Sum-rule bounds on the polarizability of SSO

SSO lies in the yz plane, with z pointing from S′ to O and S on the +y side. It has S–S′ = 1.92 Å, S′–O = 1.48 Å and ∠SS′O = 118°. Ĥ is the Coulomb Hamiltonian of 8 electrons (32 more are frozen) in 8 orbitals: 3a″² 15a′² 4a″² 16a′² of Hartree–Fock (RHF) in aug-cc-pVDZ, and the 4 virtual combinations spanning their coupled response to an electric field along z. Its rounded integrals define a finite-basis problem, not the continuum one. Energies are in Eh, with totals counted from E(RHF) = −869.868 Eh. The Fock levels are 3a″ −0.607 (49% on O), 15a′ −0.460 (45% on O), 4a″ −0.416 (64% on S), 16a′ −0.407 (87% on S), v₁ 0.002 (51% on S′), v₂ 0.229, v₃ 0.304 and v₄ 0.363. Percentages are uncertified weights of orbitals on atoms and, below, of vectors in excitations i → a of the RHF determinant (only the largest are listed).

ψ is the lowest of 900 ¹A′ states (in Cs). An excited state n, at ω above it, has strength s = |⟨n|Z|ψ⟩|², where Z sums the electrons' coordinates. Bound α_zz = 2Σs/ω in atomic units, from the sums m_k = Σsωᵏ, which are expectation values in ψ, and a sharp floor under ω. Bounds are rounded outwards. Widths are taken from the printed bounds; other table entries, intermediate steps and diagnostics use unrounded values.

Z takes ψ into 899 excited ¹A′ states, as 31% 4a″ → v₁, 22% 16a′ → v₂ and 17% 15a′ → v₃. The lowest (87% 4a″ → v₁) has ω ≥ Δ = 0.234. Both ψ and Δ come from an untimed diagonalization, and are then verified. The sums are m₀ = 8.71206, m₁ = 3.82929, m₂ = 1.91035 and m₃ = 1.07257. Putting every ω at Δ gives Unsöld's α_zz ≤ 2m₀/Δ = 17.424/0.234 ≈ 74.5. The mean is a₁ = m₁/m₀ = 0.43954, so by convexity α_zz ≥ 17.424/0.43954 ≈ 39.6. With the variance b₁² = m₂/m₀ − a₁² ≈ 0.02608, the worst case is a 2×2 matrix with elements a₁, b₁ and a* that has one level at Δ. That needs a* = 0.234 + 0.02608/(0.43954 − 0.234) ≈ 0.3609, so α_zz ≤ 17.424/(0.43954 − 0.02608/0.3609) ≈ 47.5. From m₃ the true element is a₂ ≈ 0.5854, and 17.424/(0.43954 − 0.02608/0.5854) ≈ 44.1 is a lower bound again. In general the sums through m_2k fix k Lanczos steps, and α_zz = 2m₀/(a₁ − b₁²/(a₂ − b₂²/…)). As the derivatives of 1/ω alternate in sign, this is too low when cut off after a_k (Gauss), and too high when closed by the a* that puts a pole at Δ (Radau):
k | a_k | b_k | a* | α_zz ≥ | ≤ | width/middle
1 | 0.4395 | 0.1615 | 0.3609 | 39.6 | 47.5 | 18%
2 | 0.5854 | 0.3913 | 0.9162 | 44.1 | 46.2 | 4.7%
3 | 1.263 | 0.4886 | 0.9222 | 45.45 | 45.94 | 1.1%
4 | 1.383 | 0.6129 | 1.050 | 45.74 | 45.88 | 0.31%
5 | 1.592 | 0.7299 | 1.218 | 45.818 | 45.859 | 0.089%
6 | 1.966 | 0.9385 | 1.412 | 45.839 | 45.854 | 0.033%
7 | 2.169 | 1.122 | 1.895 | 45.8464 | 45.8518 | 0.012%

The 7 steps take 5 ms. At k = 2, Gauss puts the rounded strengths 6.149 at 0.335 and 2.564 at 0.690, and Radau 2.763 at 0.234, 5.819 at 0.521 and 0.130 at 1.187. The uncertified spectrum's main lines are 2.34 at 0.234 (87% 4a″ → v₁), 1.49 at 0.407 (91% 16a′ → v₂) and 1.70 at 0.541 (87% 15a′ → v₃). Radau's pole at Δ gives 51% of its bound, and the real level 44% of α_zz. The upper side has 17% of the unrounded slack. The oscillator strengths sum to 2m₁ = 7.66, against 8 active electrons.

For comparison, coupled Hartree–Fock with all electrons and all of aug-cc-pVDZ gives α_zz = 51.7 (uncertified). At a frequency ν < 0.234, 2/ω becomes 1/(ω − ν) + 1/(ω + ν). At k = 7, the ν² coefficient of α_zz lies in [483.2, 484.8], and α_zz(ν) in:
ν | k = 1 | k = 2 | k = 7
0.07 | [40.6, 50.6] | [45.8, 49.0] | [48.402, 48.419]
0.14 | [44.1, 64.6] | [52.1, 61.2] | [59.46, 59.62]
0.21 | [51.3, 168.2] | [68.5, 148.3] | [127.2, 135.5]

Changing ∠SS′O from 118°, with new orbitals:
∠SS′O | Δ | m₀ | a₁ | b₁ | α_zz at k = 1 | at k = 7
90° | 0.189 | 7.486 | 0.4761 | 0.131 | [31.4, 36.9] | [35.3998, 35.4038]
140° | 0.232 | 10.27 | 0.4127 | 0.144 | [49.7, 58.2] | [55.7606, 55.7657]
160° | 0.201 | 11.48 | 0.3811 | 0.115 | [60.2, 69.1] | [64.4867, 64.4966]

So α_zz rises at each step from 90° to 160°.